Stability against breakup of charges (+2, −1, −1, −1) of masses (10, 10, 10, 1) in a plane

Four point charges move in a continuous plane, with H = Σ pᵢ²/2mᵢ + Σᵢ<ⱼ qᵢqⱼ/rᵢⱼ and ħ = 1. Particles 1 to 4 have charges +2, −1, −1, −1 and masses 10, 10, 10, 1. E is the bottom of the spectrum, at zero total momentum, with identical particles symmetric in space. Labels such as 12 name groups of particles. Is there a bound state, and by how much?

All bounds are rounded outwards (lower ones down, upper ones up). Percentages come from the printed numbers and, except the first trial function's, are rounded down.

By the HVZ theorem the continuum starts at the lowest breakup into two fragments. A trial energy proves binding only against lower bounds on those. A fragment with no attraction counts as 0, and a pair with attraction −g/r and ν = 1/mᵢ + 1/mⱼ has −2g²/ν. Triples are bounded below by a verified local energy (Barta) or by their pairs. Upper bounds come from Gaussians or from their own breakups. Rounded outwards:
12, 13: g = 2, ν = 0.2, energy −40
14: g = 2, ν = 1.1, energy [−7.27273, −7.27272]
123: [−60.54944, −60.33594], at least 50% below its pair 12
124, 134: [−42.22336, −42.00501], at least 5.0% below its pair 12

The breakups, up to symmetry, are:
fragments | their charges | energy
123 + 4 | 0, −1 | [−60.54944, −60.33594]
124 + 3 | 0, −1 | [−42.22336, −42.00501]
12 + 34 | +1, −2 | −40
14 + 23 | +1, −2 | [−7.27273, −7.27272]
234 + 1 | −3, +2 | 0
The lowest is 123 + 4.

A first trial function is exp(−Σ aᵢⱼrᵢⱼ²), with a₁₂ = a₁₃ = 110, a₁₄ = 0.035 and the rest zero. Its kinetic energy is Σaν ≈ (2 × 110 × 0.2 + 0.035 × 1.1) ≈ 44.0. Each ⟨1/r⟩ is √(2π/Ω), where Ω is the pair's resistance in a network of conductances aᵢⱼ: Ω₁₂ = Ω₁₃ = 0.009091, Ω₁₄ = 28.57, Ω₂₃ = 0.01818, Ω₂₄ = Ω₃₄ = 28.58. The potential energy is −4 × 26.29 − 2 × 0.4690 + 18.59 + 2 × 0.4689 ≈ −86.6. The total, about −42.6, is 30% short of −60.54944.

Sums of such Gaussians, symmetrized and with every aᵢⱼ locally optimized as a random search adds terms, under a growing cap on their widths, give in ball arithmetic the upper bounds U. Margins are relative, and rounded down.
Gaussians | U | margin below −60.54944 | below −60.33594 (no proof) | seconds
1 | −49.865 | −17.7% | −17.4% | 0.06
3 | −59.017 | −2.54% | −2.19% | 0.2
8 | −60.166 | −0.634% | −0.282% | 0.6
20 | −60.32112 | −0.378% | −0.0246% | 1.4
60 | −60.33427 | −0.356% | −0.00277% | 2.9
200 | −60.33553 | −0.354% | −6.80×10⁻⁴% | 11

The best U stays 4.1×10⁻⁴ above the fragments' upper bound, with ⟨r₂₄⟩ = 26 in the last trial state. So no binding is found, though these bounds don't exclude it. A separate splitting of H into triples gives E ≥ −61.11, so the binding energy is at most 0.775.